Bound states of a network with seven attractive vertices and three leads

The wires are AB, DF, EG, LM of length 1; AC, AD, BE, CI, DJ, FH, GL, GM, HI, IJ, IK, IL of length 2. Half-infinite leads start at G, J and M. A continuous ψ has the energy ∫ψ′² + Σαψ(vertex)², with α = −1 at B and K; α = −1/2 at A, F, G, J and M; α = 0 at D, I and L; α = 1 at C and H; α = 3 at E. Count the levels λ = −κ² below the continuum, and bound them.

Bounds on λ and κ are rounded outwards (lower ones down, upper ones up), and for the supersolution κ coth κℓ is rounded down and κ/sinh κℓ up. Percentages and factors come from the printed bounds, and are rounded up.

For given vertex values, named after the vertices, the least energy is approached with ψ linear on the wires and nearly constant on the leads:

3A²/2 + B²/2 + 2C² + 2D² + 9E²/2 + F² + 3G²/2 + 2H² + 5I²/2 + J²/2 − K²/2 + 2L² + M² − 2AB − AC − AD − BE − CI − 2DF − DJ − 2EG − FH − GL − GM − HI − IJ − IK − IL − 2LM
= −(1/2)(K + I)² + (1/2)(B − 2A − E)² + 2(C − A/4 − I/4)² + 4(E − A/4 − G/4)² + (F − D − H/2)² + (7/4)(H − 2D/7 − 2I/7)² + (1/2)(J − D − I)² + (5/14)(D − 7A/5 − 9I/5)² − (63/40)(A + 10G/63 + 41I/63)² + (439/252)(I + 41G/439 − 126L/439)² + (1119/878)(G − 398L/1119 − 439M/1119)² + (1897/1119)(L − 1318M/1897)² − (55/3794)M².

With three negative squares, there are exactly three negative levels.

Cutting every wire at its midpoint lowers all levels, and forcing ψ = 0 at a vertex's neighbours raises the lowest. Either way, each attractive vertex is left at the centre of a star, whose κ solves one equation.

vertex | cut star | pinned star
A | κ[tanh(κ/2) + 2 tanh(κ)] = 1/2, κ ≤ 0.461 | unbound: Σ1/ℓ = 2 ≥ 1/2
B | κ[tanh(κ/2) + tanh(κ)] = 1, κ ≤ 0.888 | unbound: Σ1/ℓ = 3/2 ≥ 1
F | κ[tanh(κ/2) + tanh(κ)] = 1/2, κ ≤ 0.602 | unbound: Σ1/ℓ = 3/2 ≥ 1/2
G | κ[1 + tanh(κ/2) + 2 tanh(κ)] = 1/2, κ ≤ 0.292 | unbound: Σ1/ℓ = 2 ≥ 1/2
J | κ[1 + 2 tanh(κ)] = 1/2, κ ≤ 0.312 | unbound: Σ1/ℓ = 1 ≥ 1/2
K | κ[tanh(κ)] = 1, κ ≤ 1.2 | κ[coth(2κ)] = 1, κ ≥ 0.957
M | κ[1 + tanh(κ/2) + tanh(κ)] = 1/2, κ ≤ 0.336 | unbound: Σ1/ℓ = 3/2 ≥ 1/2

So −1.44 ≤ λ₁ ≤ −0.915.

For given vertex values, the least energy plus κ²∫ψ² is a quadratic form. Its matrix Q has the diagonal α + κ×(leads) + Σκ coth κℓ and the off-diagonals −κ/sinh κℓ. At κ = 0.98, (κ coth κℓ, κ/sinh κℓ) is (1.301, 0.857) for ℓ = 1; (1.019, 0.282) for ℓ = 2. Rounded down and applied to (1, 1, 1, 1, 1, 1, 1, 1, 3, 1, 50, 1, 1), Q gives

A: 2.839×1 − 0.857×1 − 0.282×(1 + 1) = 1.418
B: 1.320×1 − 0.857×1 − 0.282×1 = 0.181
C: 3.038×1 − 0.282×(1 + 3) = 1.91
D: 3.339×1 − 0.282×(1 + 1) − 0.857×1 = 1.918
E: 5.320×1 − 0.282×1 − 0.857×1 = 4.181
F: 1.820×1 − 0.857×1 − 0.282×1 = 0.681
G: 3.819×1 − 0.857×1 − 0.282×(1 + 1) = 2.398
H: 3.038×1 − 0.282×(1 + 3) = 1.91
I: 5.095×3 − 0.282×(1 + 1 + 1 + 50 + 1) = 0.057
J: 2.518×1 − 0.282×(1 + 3) = 1.39
K: 0.019×50 − 0.282×3 = 0.104
L: 3.339×1 − 0.282×(1 + 3) − 0.857×1 = 1.354
M: 2.800×1 − 0.282×1 − 0.857×1 = 1.661

Such a positive vector with no negative row (a supersolution) makes Q positive semidefinite, so λ₁ ≥ −0.9604. In general Q has one negative pivot for each level below −κ². Take the pivots from A to M.

At κ = 0.976 they are 2.83, 1.06, 3.00, 3.30, 5.24, 1.59, 3.67, 2.98, 5.03, 2.46, 0.00014, 1.51, 2.26, and at 0.975 the negative one is K's −0.00078, so −0.9526 ≤ λ₁ ≤ −0.9506.
At κ = 0.419 they are 1.78, 0.140, 1.69, 1.58, 2.24, 0.398, 1.60, 1.67, 2.50, 0.115, −0.700, 1.56, 0.080, and at 0.418 the negative ones are J's −0.021 and L's −0.27, so −0.17557 ≤ λ₂ ≤ −0.17472.
At κ = 0.00995 they are 1.50, −0.166, 2.50, 2.40, 5.33, 0.563, 1.32, 1.55, 2.24, 0.162, −0.699, 1.70, 8.8×10⁻⁷, and at 0.00994 the negative ones are B's −0.17, K's −0.70 and M's −1.4×10⁻⁵, so −0.00009901 ≤ λ₃ ≤ −0.00009880.

Against those upper bounds, κ² of the deepest cut stars overstates the binding energies by at most 52%, a factor of 4.6 and a factor of 3669, and the supersolution, with κ set just above the numerical ground state's, overstates the first by at most 1.1%.